Three quarks of masses 2, 15 and 15 with linear forces alone

In the 3D continuum (ħ = 1), with no exchange symmetry imposed, H = p₁²/4 + p₂²/30 + p₃²/30 + Σ rᵢⱼ. Bound the lowest energy E at zero total momentum.

Final and intermediate bounds are rounded outwards (lower ones down, upper ones up), with their coefficients rounded in the safe direction. Gaps come from the printed numbers.

1. Sharing the kinetic energy. Each of these momenta is conjugate to its pair's separation, and is squared using p₁ + p₂ + p₃ = 0:
k₁₂ = 0.8p₁ − p₂/5, k₁₂² = 0.8p₁² + p₂²/5 − 0.16p₃²
k₁₃ = 0.8p₁ − p₃/5, k₁₃² = 0.8p₁² − 0.16p₂² + p₃²/5
k₂₃ = p₂/2 − p₃/2, k₂₃² = −p₁²/4 + p₂²/2 + p₃²/2
The kinetic energy is at least 40k₁₂²/243 + 40k₁₃²/243 + 13k₂₃²/243, term by term:
p₁²: 0.8·(40/243) + 0.8·(40/243) − (1/4)(13/243) = 1/4
p₂²: 0.2·(40/243) − 0.16·(40/243) + (1/2)(13/243) = 1/30
p₃²: −0.16·(40/243) + 0.2·(40/243) + (1/2)(13/243) = 1/30

2. The pairs. H is at least the sum of three pair Hamiltonians, each its ak² plus its potential. If φu > 0 and Q = r(h − ε)(φu)/φ ≥ 0, then h ≥ ε, by Barta's inequality. The polynomial u is the series solution of Q = 0, cut off and rounded down.
As 40/243 ≥ 1/6.08, pairs 12 and 13 are each at least h/6.08, with h = −∇² + 6.08r.
ε = 7.57, φ = exp(−3.5r): Q = −ru″ − (2 − 7r)u′ + (7 − 19.82r + 6.08r²)u.
Then u = 1 + 3.5r + 4.86r² + 3.23r³ gives Q ≥ 0.02r + 0.01r² + 15.39r³ − 34.47r⁴ + 19.63r⁵ ≥ 0, as 34.47² ≤ 4·15.39·19.63.
As 13/243 ≥ 1/18.7, pair 23 is at least h/18.7, with h = −∇² + 18.7r.
ε = 16.0, φ = exp(−5r): Q = −ru″ − (2 − 10r)u′ + (10 − 41r + 18.7r²)u.
Then u = 1 + 5r + 9.83r² + 9.05r³ gives Q ≥ 0.02r + 52.47r³ − 187.3r⁴ + 169.2r⁵ ≥ 0, as 187.3² ≤ 4·52.47·169.2.
So E ≥ 7.57/6.08 + 7.57/6.08 + 16.0/18.7 ≥ 3.345.

3. A Gaussian. Take ψ = exp(−(r₁₂² + r₁₃² + 4r₂₃²)/2), and read its coefficients as conductances, with Laplacian
L = [2, −1, −1; −1, 5, −4; −1, −4, 5].
With node 3 grounded, its inverse is [5, 1; 1, 2]/9.
The resistances Rᵢⱼ are 5 (12), 5 (13) and 2 (23), over 9. Each component of rᵢⱼ has the variance Rᵢⱼ/2, so ⟨r⟩ = 2√(R/π) and ⟨1/r⟩ = 2/√(πR), while ⟨pᵢ²⟩ = 3Lᵢᵢ/2. The kinetic energy is (3/4)(2/2 + 5/15 + 5/15) = 5/4, and Σ⟨r⟩ = 2(√5 + √5 + √2)/√(9π) ≤ 2.2141.

4. The upper bound. Stretching that state by t gives ⟨H⟩ ≤ 5/(4t²) + 2.2141t. At t = 1.04, E ≤ 3.459.

Result: 3.345 ≤ E ≤ 3.459. The gap is 9.8% of the trial state's kinetic energy, (5/4)/1.04² ≈ 1.16. Exact pair levels, which guided each ε, would give 3.443, and a basis of Gaussians gives 3.448 (both uncertified).

Second case. With no exchange symmetry imposed, H = p₁²/4 + p₂²/30 + p₃²/30 + Σ (rᵢⱼ − 1/(4rᵢⱼ)).

1. Sharing the kinetic energy.
k₁₂ = 5p₁/6 − p₂/6, k₁₂² = 5p₁²/6 + p₂²/6 − 5p₃²/36
k₁₃ = 5p₁/6 − p₃/6, k₁₃² = 5p₁²/6 − 5p₂²/36 + p₃²/6
k₂₃ = p₂/2 − p₃/2, k₂₃² = −p₁²/4 + p₂²/2 + p₃²/2
The kinetic energy is at least 96k₁₂²/605 + 96k₁₃²/605 + 7k₂₃²/121, term by term:
p₁²: (5/6)(96/605) + (5/6)(96/605) − (1/4)(7/121) = 1/4
p₂²: (1/6)(96/605) − (5/36)(96/605) + (1/2)(7/121) = 1/30
p₃²: −(5/36)(96/605) + (1/6)(96/605) + (1/2)(7/121) = 1/30

2. The pairs.
As 96/605 ≥ 1/6.31, pairs 12 and 13 are each at least h/6.31, with h = −∇² − 1.5775/r + 6.31r.
ε = 5.13, φ = exp(−4r): Q = −ru″ − (2 − 8r)u′ + (6.4225 − 21.13r + 6.31r²)u.
Then u = 1 + 3.21r + 4.19r² + 2.70r³ gives Q ≥ 0.0025 + 0.02622r + 0.03297r² + 13.86r³ − 30.62r⁴ + 17.03r⁵ ≥ 0, as 30.62² ≤ 4·13.86·17.03.
As 7/121 ≥ 1/17.3, pair 23 is at least h/17.3, with h = −∇² − 4.325/r + 17.3r.
ε = 3.8, φ = exp(−5.2r): Q = −ru″ − (2 − 10.4r)u′ + (6.075 − 30.84r + 17.3r²)u.
Then u = 1 + 3.037r + 3.199r² gives Q ≥ 0.001 + 0.000575r + 9.6120r² − 46.118r³ + 55.342r⁴ ≥ 0, as 46.118² ≤ 4·9.6120·55.342.
So E ≥ 5.13/6.31 + 5.13/6.31 + 3.8/17.3 ≥ 1.845.

3. A Gaussian. Take ψ = exp(−(r₁₂² + r₁₃² + 5r₂₃²)/2), and read its coefficients as conductances, with Laplacian
L = [2, −1, −1; −1, 6, −5; −1, −5, 6].
With node 3 grounded, its inverse is [6, 1; 1, 2]/11.
The resistances Rᵢⱼ are 6 (12), 6 (13) and 2 (23), over 11. The kinetic energy is (3/4)(2/2 + 6/15 + 6/15) = 1.35, Σ⟨1/r⟩ = 2√(11/π)·(1/√6 + 1/√6 + 1/√2) ≥ 5.7019, and Σ⟨r⟩ = 2(√6 + √6 + √2)/√(11π) ≤ 2.1479.

4. The upper bound. Stretching that state by t gives ⟨H⟩ ≤ 1.35/t² + 2.1479t − 1.4254/t. At t = 0.88, E ≤ 2.014.

Result: 1.845 ≤ E ≤ 2.014. The gap is 9.7% of the trial state's kinetic energy, 1.35/0.88² ≈ 1.74. Exact pair levels would give 1.918, and a basis of Gaussians gives 1.940 (both uncertified).